Diamagnetism and the Landau bound combined

(a) A particle in the plane has H = Π² + V, where Π = p − A and ħ = 2m = 1. The field curl A is B = 2, and V = r²/2 + 2r. Enclose its lowest energy E₀ over all angular momenta.
(b) As in (a), with B = 6.

Bounds are rounded outwards (lower ones down, upper ones up). Gaps and percentages come from the rounded numbers as printed.

(a) As [Π₁, Π₂] = iB, Π² − B is a square. By the diamagnetic inequality also Π² ≥ div W − W² for any radial field W, with div W = W′ + W/r. Mixing them in shares θ and 1 − θ gives H ≥ U = V + θB + (1 − θ)(div W − W²).

θ = 1 has U = r²/2 + 2r + 2, and so E₀ ≥ 2.

θ = 0 with W = 2r/3 + 1/3 has
  U = r²/2 + 2r + (−4r²/9 − 4r/9 + 11/9 + 1/(3r)) = r²/18 + 14r/9 + 11/9 + 1/(3r)
  r(U − 8/3) = r³/18 + 14r²/9 − 13r/9 + 1/3 = (r − 1/2)²(r/18 + 37/48) + (121/144)(r − 9/22)² ≥ 0
so E₀ ≥ 8/3 > 2.666.

θ = 2/3 with W = r + 3/4 has
  U = r²/2 + 2r + (2/3)·2 + (1/3)(−r² − 3r/2 + 23/16 + 3/(4r)) = r²/6 + 3r/2 + 29/16 + 1/(4r)
  r(U − 49/16) = r³/6 + 3r²/2 − 5r/4 + 1/4 = (r − 1/3)²(r/6 + 23/288) + (49/32)(r − 25/63)² ≥ 0
so E₀ ≥ 49/16 > 3.062.

Upper bound. Take A azimuthal, of size r. Radial states see the potential 3r²/2 + 2r. The state ψ = e^(−a²r²/2) has ⟨rⁿ⁺²⟩/⟨rⁿ⟩ = (n + 2)/(2a²) and ⟨r⟩ = √π/(2a), and kinetic energy a². So ⟨H⟩ = a² + 3/(2a²) + √π/a, which has a minimum near a = 1.27, and a = 4/3 gives E₀ ≤ 16/9 + 27/32 + 3√π/4 = 755/288 + 3√π/4 < 3.951.

So 3.062 ≤ E₀ ≤ 3.951, a gap of 40% of ⟨Π²⟩ (2.24). Numerically (uncertified) E₀ ≈ 3.9354. On the same scale the lower bounds 2.000, 2.666 and 3.062 miss it by 86%, 57% and 39%, and the upper by 0.70%.

(b) θ = 1 has U = r²/2 + 2r + 6, and so E₀ ≥ 6.

θ = 0 with W = r/2 + 1/2 has
  U = r²/2 + 2r + (−r²/4 − r/2 + 3/4 + 1/(2r)) = r²/4 + 3r/2 + 3/4 + 1/(2r)
  r(U − 12/5) = r³/4 + 3r²/2 − 33r/20 + 1/2 = (r − 1/2)²(r/4 + 7/4) + 3r/80 + 1/16 ≥ 0
so E₀ ≥ 12/5 = 2.4.

θ = 9/10 with W = 2r + 1 has
  U = r²/2 + 2r + (9/10)·6 + (1/10)(−4r² − 4r + 3 + 1/r) = r²/10 + 8r/5 + 57/10 + 1/(10r)
  r(U − 13/2) = r³/10 + 8r²/5 − 4r/5 + 1/10 = (8/5)(r − 1/4)² + r³/10 ≥ 0
so E₀ ≥ 13/2 = 6.5.

Upper bound. Take A azimuthal, of size 3r. Radial states see the potential 19r²/2 + 2r. The state ψ = e^(−a²r²/2) has ⟨rⁿ⁺²⟩/⟨rⁿ⟩ = (n + 2)/(2a²) and ⟨r⟩ = √π/(2a), and kinetic energy a². So ⟨H⟩ = a² + 19/(2a²) + √π/a, which has a minimum near a = 1.83, and a = 9/5 gives E₀ ≤ 81/25 + 475/162 + 5√π/9 < 7.157.

So 6.500 ≤ E₀ ≤ 7.157, a gap of 11% of ⟨Π²⟩ (6.03). Numerically (uncertified) E₀ ≈ 7.1534. On the same scale the lower bounds 6.000, 2.400 and 6.500 miss it by 19%, 79% and 11%, and the upper by 0.060%.